Second-order bounds on the occupation of 10a₁ in disiloxane

Disiloxane, H₆OSi₂, has the SMILES [SiH3]O[SiH3], whose order numbers its heavy atoms. The conformer taken has these (x, y, z) in Å and their images under x → −x and y → −y: Si1 (0, 1.62, 0), O2 (0, 0, 0), H on Si1 (−1.22, 2.09, −0.70), H on Si1 (0, 2.09, 1.41). Ĥ is the Coulomb Hamiltonian of 8 electrons (34 more are frozen) in 8 orbitals: 2a₂² 7b₂² 3b₁² 9a₁² of Hartree–Fock (RHF) in cc-pVDZ, and the span of their 4 most occupied MP2 natural virtuals. Its rounded integrals define a finite-basis problem, not the continuum one. Energies are in Eh, with totals counted from E(RHF) = −656.284 Eh. The Fock levels are 2a₂ −0.487 (65% on H), 7b₂ −0.486 (65% on H), 3b₁ −0.442 (57% on H), 9a₁ −0.441 (57% on H), 10a₁ 0.504 (52% on H), 11a₁ 0.508 (32% on H), 4b₁ 0.509 (32% on H) and 8b₂ 0.522 (51% on H). Percentages are uncertified weights of orbitals on atoms (all H together) and, below, of vectors in excitations i → a of the RHF determinant (only the largest are listed).

ψ is the lowest of 468 ¹A₁ states (in C₂v), and A is the occupation of 10a₁, the number of electrons in that orbital. Operators are projected on these states. Enclose ⟨A⟩ in ψ with a width quadratic in the error of the trial states φ: configuration interaction truncated by excitation rank. A sharp floor under the second level may be used. Bounds are rounded outwards. Widths are taken from the printed bounds; other table entries, intermediate steps and diagnostics use unrounded values.

As exceptions, shares of the width and ratios quoted in the text come from the printed numbers. The bound s on the sine of φ's angle to ψ is rounded up.

The one-electron matrix of A has the rounded eigenvalues 0 (×7), 1. Filling the unrounded ones from either end with 4 pairs gives A₋ = 0 ≤ A ≤ A₊ = 2. The second ¹A₁ level (50% 9a₁ → 10a₁), rounded down, is β = 0.690. A verified Cholesky factorization of Ĥ − β plus a rank-one term proves that only ψ lies below it (this step needs the whole matrix, and is not timed below). Let E and a be the means in φ, r = (Ĥ − E)φ, σ = ‖r‖ and f = (A − a)φ. By Temple and Eckart, the sine of φ's angle to ψ is at most s = σ/√(σ² + (β − E)²).

For x ⊥ φ, subtracting [Ĥ, |x⟩⟨φ| − |φ⟩⟨x|] from A leaves ⟨A⟩ unchanged since ψ is an eigenstate (the hypervirial theorem). In φ, the mean becomes a′ = a − 2⟨r, x⟩ and the spread ρ = ‖f − Kx‖, where K is Ĥ − E projected off φ. Splitting ψ along and across φ then puts ⟨A⟩ between a′ ∓ 2sρ + s²(A∓ − a′ ∓ 2σ‖x‖), and solving Kx ≈ f removes the term linear in s.

CISDT has E = −0.0177 and σ = 0.01918, so s = 0.01918/√(0.01918² + 0.7077²) ≈ 0.0271. It has a = 0.00808, ‖f‖ = 0.1061 and ⟨r, f⟩ = 0. On f, K has mean 1.4774 and root mean square 1.4900, so the best multiple is x = (1.4774/1.4900²) f = 0.665 f, with ρ = 0.1061×√(1 − (1.4774/1.4900)²) ≈ 0.0138. With x minimizing ρ among m vectors f, Kf, …:
m | ms | ρ | ‖x‖ | a′ | 2sρ | lower | upper
0 | – | 0.106 | 0 | 0.00808 | 0.00575 | 0.002 | 0.016
1 | 1 | 0.0138 | 0.0706 | 0.00808 | 0.000747 | 0.0073 | 0.0103
2 | 3 | 0.00420 | 0.0726 | 0.00821 | 0.000227 | 0.0079 | 0.0100
4 | 7 | 0.000713 | 0.0731 | 0.00820 | 3.86×10⁻⁵ | 0.0081 | 0.0098
8 | 12 | 2.29×10⁻⁵ | 0.0731 | 0.00820 | 1.24×10⁻⁶ | 0.0081 | 0.0097

At m = 4 the bounds are 0.00820 − 3.86×10⁻⁵ − 0.000734×(0.008 + 0.0028) and 0.00820 + 3.86×10⁻⁵ + 0.000734×(1.992 + 0.0028). The two terms in ρ are then 4.5% of the width, against 82% at m = 0. The last x is 17% 2a₂² → 10a₁², 16% 3b₁² → 10a₁² and 15% 2a₂ 3b₁ → 10a₁ 8b₂, and its largest contributions to a′ − a are 1.1×10⁻⁵ (2a₂² 3b₁² → 10a₁² 8b₂²), 9.5×10⁻⁶ (2a₂ 7b₂ 3b₁ 9a₁ → 10a₁² 8b₂²) and 8.0×10⁻⁶ (7b₂² 9a₁² → 10a₁² 8b₂²).

Diagonalization gives 0.008260, from which these errors are counted. Each row uses the first m within 15% of its best width, and the last column divides its width by 0.00826, the distance from RHF's 0 to the uncertified true 0.00826 (A₋ or A₊ marks a bound no better than that):
φ | dimension | σ | s | error of a | of the last a′ | width at m = 0 | m used | lower | upper | relative width
RHF | 1 | 0.160 | 0.227 | −0.0083 | −0.0083 | 0.11 | 0 | A₋ | 0.11 | 13
CISD | 45 | 0.0228 | 0.0322 | −0.00026 | −8.4×10⁻⁵ | 0.016 | 4 | 0.0081 | 0.0103 | 0.27
CISDT | 149 | 0.0192 | 0.0271 | −0.00018 | −5.9×10⁻⁵ | 0.014 | 4 | 0.0081 | 0.0098 | 0.21
CISDTQ | 319 | 0.00169 | 0.00239 | −1.7×10⁻⁶ | −3.3×10⁻⁷ | 0.0011 | 8 | 0.008259 | 0.008272 | 0.0016

For RHF the commutator gains less than 15%. From CISD to CISDTQ, s falls 13-fold, the plain width 15-fold and the corrected one 170-fold. The largest changes of occupation from RHF are 7b₂ −0.006, 3b₁ −0.006, 9a₁ −0.007, 10a₁ +0.008 and 8b₂ +0.008 (uncertified).